A moment hierarchy for spins 5/2 on a polyhedron of 4 quadrilaterals and 12 pentagons

All 24 sites have spin s = 5/2. H = Σ J Sᵢ·Sⱼ over 38 bonds:
J = 1 on the path 1–2–…–24, 1–5, 1–11, 2–13, 3–21, 4–22, 6–10, 7–22, 8–24, 9–17, 11–17, 12–16, 14–21, 15–19, 18–24, 20–23
It has 4.7×10¹⁸ states and 8 site symmetries. Enclose its ground-state energy E₀.

Bounds are rounded outwards (lower ones down, upper ones up). Gaps and percentages come from the printed bounds.

Luttinger–Tisza. As a matrix, J + diag(μ) ⪰ 0 for μ = 2.19 on {1,7,14,18}, 2.23 on {2,5,6,8,13,15,19,24}, 2.46 on {3,4,9,10,12,16,20,23} and 3.45 on {11,17,21,22}. Then H + ½Σ μSᵢ² is a sum of squares, and E₀ ≥ −½Σ μ s(s+1) = −½(4×2.19×8.75 + 8×2.23×8.75 + 8×2.46×8.75 + 4×3.45×8.75) ≥ −262.85. With s² instead, unentangled states have ⟨H⟩ ≥ −187.75.

Or split H into solvable pieces and their symmetry images, and add up the minima. S(A) sums the spins on the sites A:
  0.5 S₁₁·S(1,10,12,17) ≥ −0.5×(5/2)×(10 + 1) = −13.75; likewise S₁₇·S(9,11,16,18), S₂₁·S(3,14,20,22) and S₂₂·S(4,7,21,23)
  0.5 S₁·S(2,5,11) ≥ −0.5×(5/2)×(15/2 + 1) = −10.625; likewise S₇·S(6,8,22), S₁₄·S(13,15,21) and S₁₈·S(17,19,24)
  0.5 S₂·S(1,3,13) ≥ −0.5×(5/2)×(15/2 + 1) = −10.625 [8 images]
  0.5 S₃·S(2,4,21) ≥ −0.5×(5/2)×(15/2 + 1) = −10.625 [8 images]
Pairs in several pieces get their full J: 2×0.5 = 1 on 1–2, 1–11, 2–3, 2–13, 3–4, 3–21, 11–17 (and pairs equivalent by symmetry). So E₀ ≥ −4×13.75 − 4×10.625 − 8×10.625 − 8×10.625 = −267.5. Luttinger–Tisza's optimum would make 0.5 S₁₁·S(1,10,12,17) ≈ −15.1, below its minimum.

Matrix-product states of spin 0 keeping 10, 30, 100 and 300 multiplets (220 s) certify E₀ ≤ −195.08, −204.66, −208.72 and −210.14. From below, minimize ⟨H⟩ over moments that obey ⟨O†O⟩ ≥ 0 for O in a growing span of operators, and two commutator conditions that any ground state meets. Quadratics are Sᵢ·Sⱼ, Sᵢ×Sⱼ and the symmetric traceless tensors SᵢᵃSⱼᵇ (also with i = j). Gaps are relative to the best trial energy, −210.14:
  the identity and the 24 spins, which is Luttinger–Tisza with the best μ (43 moments, <0.1 s): E₀ ≥ −262.26, gap 25%
  + quadratics on the 38 bonds (472 moments, 0.3 s): E₀ ≥ −218.36, gap 3.9%
  + quadratics on 114 pairs within distance 2 (2348 moments, 10 s): E₀ ≥ −217.47, gap 3.5%
  + ⟨[H, Sᵢ·Sⱼ×Sₖ]⟩ = 0 on connected sites (2348 moments, 9 s): E₀ ≥ −217.46, gap 3.5%
  + ⟨[O†, [H, O]]⟩ ≥ 0 on bonds (2348 moments, 11 s): no gain at this precision
So −9.061 ≤ E₀/24 ≤ −8.755. Entanglement gains at least −187.75 + 210.14 = 22.39, and the enclosure's width, 7.32, is 33% of that.

The quadratics gain 44.79 in reaching −217.47. That bound falls to −221.91 (10% of the gain lost) without Sᵢ·Sⱼ, falls to −255.80 (86% of the gain lost) without Sᵢ×Sⱼ and barely changes without the tensors.

Uncertified mean ⟨Sᵢ·Sⱼ⟩ in the last relaxation (trial state in brackets), for 58 of the 276 pairs:
  distance 1: −5.89 (−5.75) on 8 pairs like 1–2, −4.32 (−3.87) on 4 pairs like 1–11, −4.90 (−4.51) on 8 pairs like 2–3, −5.73 (−5.68) on 4 pairs like 2–13, −6.53 (−6.38) on 4 pairs like 3–4, −6.45 (−6.40) on 8 pairs like 3–21, −6.59 (−6.57) on 2 pairs like 11–17
  distance 2: 1.42 (1.26) on 8 pairs like 1–3
  distance 3: −3.88 (−4.13) on 4 pairs like 1–7
  distance 4: 4.90 (4.99) on 8 pairs like 1–8
The pieces' gap of 27% arises as the trial state's unrounded correlations give 0.5 S₁₁·S(1,10,12,17) ≈ −11.6 against −13.75, 0.5 S₁·S(2,5,11) ≈ −7.7 against −10.625, 0.5 S₂·S(1,3,13) ≈ −8.0 against −10.625 and 0.5 S₃·S(2,4,21) ≈ −8.6 against −10.625.

With ⟨H⟩ at most the trial energy, quadratics and commutators certify that in any ground state ⟨Sᵢ·Sⱼ⟩, averaged over the 4 pairs like 1–11, is in [−6.74, 0.15], which leaves its sign open. Likewise S(S+1) ≤ 71.8, so the total spin is at most 7.